Which solvable potential comes closest to the Morse potential?

In the continuum in three dimensions, H = −∇² + V(r) (ħ = 1, mass ½), with V(r) = 300(5e^(−2r) − 2e^(−r)). With n radial nodes, bound the levels (n = 0, ℓ = 0), (n = 0, ℓ = 1), (n = 1, ℓ = 0) and (n = 0, ℓ = 2) by pointwise comparison with solvable potentials. Errors, in brackets, are relative to the binding energy.

Bounds are rounded outwards (lower ones down, upper ones up). Errors and the gap come from the printed numbers.

Let U be V plus the centrifugal term. If U − W ≥ c everywhere, min–max puts each level above c plus W's level, and U − W ≤ c puts it below. Each c is proved in interval arithmetic, for rounded parameters. Only some of the forms tried are listed. On each side the last is the best, leaving aside any that barely improves on a simpler one. Errors are measured from the middle of the node count's interval.

For n = 0, ℓ = 0, U = 300(5e^(−2r) − 2e^(−r)), and a validated node count gives −52.5041 < E < −52.5040.
- The Coulomb form, W = s(s − 1)/r² − b/r, has the level −b²/(2n + 2s)². With s = 1 and b = 1.26: W = −1.26/r and U − W ≥ −59.22, tightest at r ≈ 1.6. Adding −(1.26/2)² ≈ −0.40 gives E ≥ −59.7 (14%).
- The Morse form, W = α²b²(e^(−2α(r − s)) − 2e^(−α(r − s))), has the level −α²(b − n − ½)² if b > n + ½, on the whole line, which only lowers it. With α = 1, s = 1.61 and b = 7.73: W = 59.7529[e^(−2(r − 1.61)) − 2e^(−(r − 1.61))] and U − W ≥ −0.2535, tightest at r ≈ 1.4. Adding −(1·7.23)² ≈ −52.2729 gives E ≥ −52.527 (0.044%).
- From below, the search found no gain from moving s away from 1 in the Coulomb form.
- Kratzer, with s = 21.1 and b = 528: W = 424.11/r² − 528/r and U − W ≤ 104.344, tightest at r ≈ 1.6 and 2.3. Adding −(528/42.2)² ≈ −156.546 gives E ≤ −52.20 (0.58%).
- The Pöschl–Teller form, W = α²s(s − 1)/sinh²(αr) − α²b(b + 1) sech²(αr), has the level −α²(b − s − 2n)² if b > s + 2n. With α = 0.45, s = 12.3 and b = 30.2: W = 28.145475/sinh²(0.45r) − 190.8036 sech²(0.45r) and U − W ≤ 12.4687, tightest at r ≈ 2.0. Adding −(0.45·17.9)² ≈ −64.8830 gives E ≤ −52.414 (0.17%).
The gap is 0.22%. This is how far the two best curves lie from U:
r | 1.2 | 1.4 | 1.7 | 2 | 2.3
probability inside r | 2% | 12% | 50% | 86% | 98%
Morse, below | 0.018 | 0.0005 | 0.014 | 0.047 | 0.085
Pöschl–Teller, above | 0.339 | 0.060 | 0.067 | 0.001 | 0.218

For n = 0, ℓ = 1, U = 300(5e^(−2r) − 2e^(−r)) + 2/r², and a validated node count gives −51.7712 < E < −51.7711.
- Coulomb, with s = 2 and b = 4.86: W = 2/r² − 4.86/r and U − W ≥ −57, tightest at r ≈ 1.6. Adding −(4.86/4)² ≈ −1.48 gives E ≥ −58.5 (13%).
- Pöschl–Teller, with α = 0.12, s = 2 and b = 65.2: W = 0.0288/sinh²(0.12r) − 62.153856 sech²(0.12r) and U − W ≥ −0.14, tightest at r ≈ 1.6 and ∞. Adding −(0.12·63.2)² ≈ −57.52 gives E ≥ −57.7 (11%).
- Morse, with α = 1, s = 1.62 and b = 7.66: W = 58.6756[e^(−2(r − 1.62)) − 2e^(−(r − 1.62))] and U − W ≥ −0.6009, tightest at r ≈ 1.4. Adding −(1·7.16)² ≈ −51.2656 gives E ≥ −51.867 (0.19%).
- Kratzer, with s = 21.1 and b = 526: W = 424.11/r² − 526/r and U − W ≤ 103.884, tightest at r ≈ 1.5. Adding −(526/42.2)² ≈ −155.363 gives E ≤ −51.47 (0.58%).
- Pöschl–Teller, with α = 0.46, s = 12.6 and b = 29.8: W = 30.927456/sinh²(0.46r) − 194.214944 sech²(0.46r) and U − W ≤ 10.9166, tightest at r ≈ 1.8. Adding −(0.46·17.2)² ≈ −62.5997 gives E ≤ −51.683 (0.17%).

For n = 1, ℓ = 0, U = 300(5e^(−2r) − 2e^(−r)), and a validated node count gives −39.0121 < E < −39.0120.
- Coulomb, with s = 1 and b = 4.96: W = −4.96/r and U − W ≥ −56.94, tightest at r ≈ 1.6. Adding −(4.96/4)² ≈ −1.54 gives E ≥ −58.5 (50%).
- Pöschl–Teller, with α = 0.16, s = 1 and b = 49.5: W = −63.9936 sech²(0.16r) and U − W ≥ −0.18, tightest at r ≈ 1.7 and ∞. Adding −(0.16·46.5)² ≈ −55.35 gives E ≥ −55.6 (43%).
- Morse, with α = 1, s = 1.61 and b = 7.73: W = 59.7529[e^(−2(r − 1.61)) − 2e^(−(r − 1.61))] and U − W ≥ −0.2535, tightest at r ≈ 1.4. Adding −(1·6.23)² ≈ −38.8129 gives E ≥ −39.067 (0.14%).
- Kratzer, with s = 20.4 and b = 497: W = 395.76/r² − 497/r and U − W ≤ 96.341, tightest at r ≈ 1.4 and 2.5. Adding −(497/42.8)² ≈ −134.842 gives E ≤ −38.50 (1.3%).
- Pöschl–Teller, with α = 0.47, s = 12.4 and b = 28.7: W = 31.226424/sinh²(0.47r) − 188.292951 sech²(0.47r) and U − W ≤ 6.329, tightest at r ≈ 1.3. Adding −(0.47·14.3)² ≈ −45.172 gives E ≤ −38.84 (0.44%).

For n = 0, ℓ = 2, U = 300(5e^(−2r) − 2e^(−r)) + 6/r², and a validated node count gives −50.3284 < E < −50.3283.
- Coulomb, with s = 3 and b = 10.8: W = 6/r² − 10.8/r and U − W ≥ −53.37, tightest at r ≈ 1.6. Adding −(10.8/6)² ≈ −3.24 gives E ≥ −56.7 (13%).
- Pöschl–Teller, with α = 0.16, s = 3 and b = 49.5: W = 0.1536/sinh²(0.16r) − 63.9936 sech²(0.16r) and U − W ≥ −0.13, tightest at r ≈ 1.7 and ∞. Adding −(0.16·46.5)² ≈ −55.35 gives E ≥ −55.5 (10%).
- Morse, with α = 1, s = 1.63 and b = 7.6: W = 57.76[e^(−2(r − 1.63)) − 2e^(−(r − 1.63))] and U − W ≥ 0, tightest at r ≈ 1.9 and ∞. Adding −(1·7.1)² ≈ −50.4100 gives E ≥ −50.410 (0.16%).
- Kratzer, with s = 21.2 and b = 526: W = 428.24/r² − 526/r and U − W ≤ 103.83, tightest at r ≈ 1.6 and 2.3. Adding −(526/42.4)² ≈ −153.900 gives E ≤ −50.07 (0.51%).
- Pöschl–Teller, with α = 0.47, s = 12.8 and b = 29: W = 33.364736/sinh²(0.47r) − 192.183 sech²(0.47r) and U − W ≤ 7.7118, tightest at r ≈ 2.0. Adding −(0.47·16.2)² ≈ −57.9730 gives E ≤ −50.261 (0.13%).

By these comparisons, the step from (n = 0, ℓ = 2) up to (n = 1, ℓ = 0) is between 11.19 and 11.57, which proves their order.